How many bosons? The ground state of the Bose–Hubbard model on an open chain of three sites

The bonds ⟨ij⟩ are 1–2, 2–3. Any number N of bosons have H = −Σ t(bᵢ†bⱼ + bⱼ†bᵢ) + Σ U nᵢ(nᵢ − 1)/2 − μN. Enclose the lowest eigenvalue E₀ for
  (a) t = 1; U = 6; μ = 1
  (b) t = 2; U = 4; μ = −1

Bounds are rounded outwards (lower ones down, upper ones up). Percentages come from the rounded numbers as printed.

(a) For positive ψ and no positive off-diagonal element, the least ratio Hψ/ψ is a lower bound (Barta). For one boson, the hopping maps (5, 7, 5) to (−7, −10, −7), so it gives each boson at least −10/7. The energy is thus at least −(17/7)N plus 6 times the number of pairs that share a site when the bosons are spread evenly. For N = 0, 1, 2, … that is 0, −17/7, −34/7, −51/7, −26/7, −1/7, 24/7, and this convex bound rises from there. Within each sector below, H is written without −μN, and E(N) is its lowest level.

Take N = 3. Use the symmetric wavefunction ψ of the N positions, labelled by the sites' occupations. A hop from a site with n bosons then carries a factor n. No off-diagonal element is positive, so by Perron–Frobenius some ground state is nonnegative and has every symmetry. Up to the site permutation (1 3), the amplitudes (with their weights) are ψ₁ on 300 (2), ψ₂ on 210 (6), ψ₃ on 201 (6), ψ₄ on 120 (6), ψ₅ on 111 (6), ψ₆ on 030 (1). The weight w counts the configurations that share an amplitude, times N!/Π nᵢ!. H is symmetric for the squared norm Σ wψ², and ⟨H⟩ = Σ wψ(Hψ)/Σ wψ². On the amplitudes, H acts as
  (Hψ)₁ = 18ψ₁ − 3ψ₂
  (Hψ)₂ = −ψ₁ + 6ψ₂ − ψ₃ − 2ψ₄
  (Hψ)₃ = −ψ₂ + 6ψ₃ − 2ψ₅
  (Hψ)₄ = −2ψ₂ + 6ψ₄ − 2ψ₅ − ψ₆
  (Hψ)₅ = −2ψ₃ − 2ψ₄
  (Hψ)₆ = −6ψ₄ + 18ψ₆
ψ = (1, 4, 8, 9, 27, 3) gives Hψ = (6, −3, −10, −11, −34, 0), with ratios of about 6, −0.75, −1.25, −1.22, −1.26, 0. The least gives E(3) ≥ −34/27 ≥ −1.2593, and ⟨H⟩ = (12 − 72 − 480 − 594 − 5508)/(2 + 96 + 384 + 486 + 4374 + 9) = −6642/5351 ≤ −1.2412. With μ that is [−4.2593, −4.2412].

Take N = 2. The amplitudes (with their weights) are ψ₁ on 200 (2), ψ₂ on 110 (4), ψ₃ on 101 (2), ψ₄ on 020 (1). Now
  (Hψ)₁ = 6ψ₁ − 2ψ₂
  (Hψ)₂ = −ψ₁ − ψ₃ − ψ₄
  (Hψ)₃ = −2ψ₂
  (Hψ)₄ = −4ψ₂ + 6ψ₄
ψ = (9, 35, 38, 18) gives Hψ = (−16, −65, −70, −32), with ratios of about −1.78, −1.86, −1.84, −1.78. The least gives E(2) ≥ −13/7 ≥ −1.8572, and ⟨H⟩ = (−288 − 9100 − 5320 − 576)/(162 + 4900 + 2888 + 324) = −7642/4137 ≤ −1.8472. With μ that is [−3.8572, −3.8472].

Every untreated N is above −4.2412 by the first list. Comparing the intervals, the ground state has N = 3.

Hence −4.2593 ≤ E₀ ≤ −4.2412, a gap of 0.43% of the trial energy's depth below the vacuum (at 0). Numerically (uncertified) E₀ ≈ −4.2435, so the lower bound has 87% of the slack.

(b) For one boson, the hopping maps (5, 7, 5) to (−14, −20, −14), so it gives each boson at least −20/7. The energy is thus at least −(13/7)N plus 4 times the number of pairs that share a site when the bosons are spread evenly. For N = 0, 1, 2, … that is 0, −13/7, −26/7, −39/7, −24/7, −9/7, 6/7, and this convex bound rises from there.

Take N = 3. Up to the site permutation (1 3), the amplitudes (with their weights) are ψ₁ on 300 (2), ψ₂ on 210 (6), ψ₃ on 201 (6), ψ₄ on 120 (6), ψ₅ on 111 (6), ψ₆ on 030 (1). Now
  (Hψ)₁ = 12ψ₁ − 6ψ₂
  (Hψ)₂ = −2ψ₁ + 4ψ₂ − 2ψ₃ − 4ψ₄
  (Hψ)₃ = −2ψ₂ + 4ψ₃ − 4ψ₅
  (Hψ)₄ = −4ψ₂ + 4ψ₄ − 4ψ₅ − 2ψ₆
  (Hψ)₅ = −4ψ₃ − 4ψ₄
  (Hψ)₆ = −12ψ₄ + 12ψ₆
ψ = (7, 18, 19, 27, 35, 19) gives Hψ = (−24, −88, −100, −142, −184, −96), with ratios of about −3.43, −4.89, −5.26, −5.26, −5.26, −5.05. The least gives E(3) ≥ −100/19 ≥ −5.2632, and ⟨H⟩ = (−336 − 9504 − 11400 − 23004 − 38640 − 1824)/(98 + 1944 + 2166 + 4374 + 7350 + 361) ≤ −5.1990. With μ that is [−2.2632, −2.1990].

Take N = 2. The amplitudes (with their weights) are ψ₁ on 200 (2), ψ₂ on 110 (4), ψ₃ on 101 (2), ψ₄ on 020 (1). Now
  (Hψ)₁ = 4ψ₁ − 4ψ₂
  (Hψ)₂ = −2ψ₁ − 2ψ₃ − 2ψ₄
  (Hψ)₃ = −4ψ₂
  (Hψ)₄ = −8ψ₂ + 4ψ₄
ψ = (15, 32, 28, 30) gives Hψ = (−68, −146, −128, −136), with ratios of about −4.53, −4.56, −4.57, −4.53. The least gives E(2) ≥ −32/7 ≥ −4.5715, and ⟨H⟩ = (−2040 − 18688 − 7168 − 4080)/(450 + 4096 + 1568 + 900) = −2284/501 ≤ −4.5588. With μ that is [−2.5715, −2.5588].

Take N = 4. The amplitudes (with their weights) are ψ₁ on 400 (2), ψ₂ on 310 (8), ψ₃ on 301 (8), ψ₄ on 220 (12), ψ₅ on 211 (24), ψ₆ on 202 (6), ψ₇ on 130 (8), ψ₈ on 121 (12), ψ₉ on 040 (1). Now
  (Hψ)₁ = 24ψ₁ − 8ψ₂
  (Hψ)₂ = −2ψ₁ + 12ψ₂ − 2ψ₃ − 6ψ₄
  (Hψ)₃ = −2ψ₂ + 12ψ₃ − 6ψ₅
  (Hψ)₄ = −4ψ₂ + 8ψ₄ − 4ψ₅ − 4ψ₇
  (Hψ)₅ = −2ψ₃ − 2ψ₄ + 4ψ₅ − 2ψ₆ − 4ψ₈
  (Hψ)₆ = −8ψ₅ + 8ψ₆
  (Hψ)₇ = −6ψ₄ + 12ψ₇ − 6ψ₈ − 2ψ₉
  (Hψ)₈ = −8ψ₅ − 4ψ₇ + 4ψ₈
  (Hψ)₉ = −16ψ₇ + 24ψ₉
ψ = (3, 8, 10, 17, 25, 16, 19, 32, 11) gives Hψ = (8, −32, −46, −72, −114, −72, −88, −148, −40), with ratios of about 2.67, −4, −4.6, −4.24, −4.56, −4.5, −4.63, −4.625, −3.64. The least gives E(4) ≥ −88/19 ≥ −4.6316, and ⟨H⟩ = (48 − 2048 − 3680 − 14688 − 68400 − 6912 − 13376 − 56832 − 440)/(18 + 512 + 800 + 3468 + 15000 + 1536 + 2888 + 12288 + 121) ≤ −4.5406. With μ that is [−0.6316, −0.5406].

Every untreated N is above −2.5588 by the first list. Comparing the intervals, the ground state has N = 2.

Hence −2.5715 ≤ E₀ ≤ −2.5588, a gap of 0.50% of the trial energy's depth below the vacuum (at 0). Numerically E₀ ≈ −2.5589, so the lower bound has over 99% of the slack.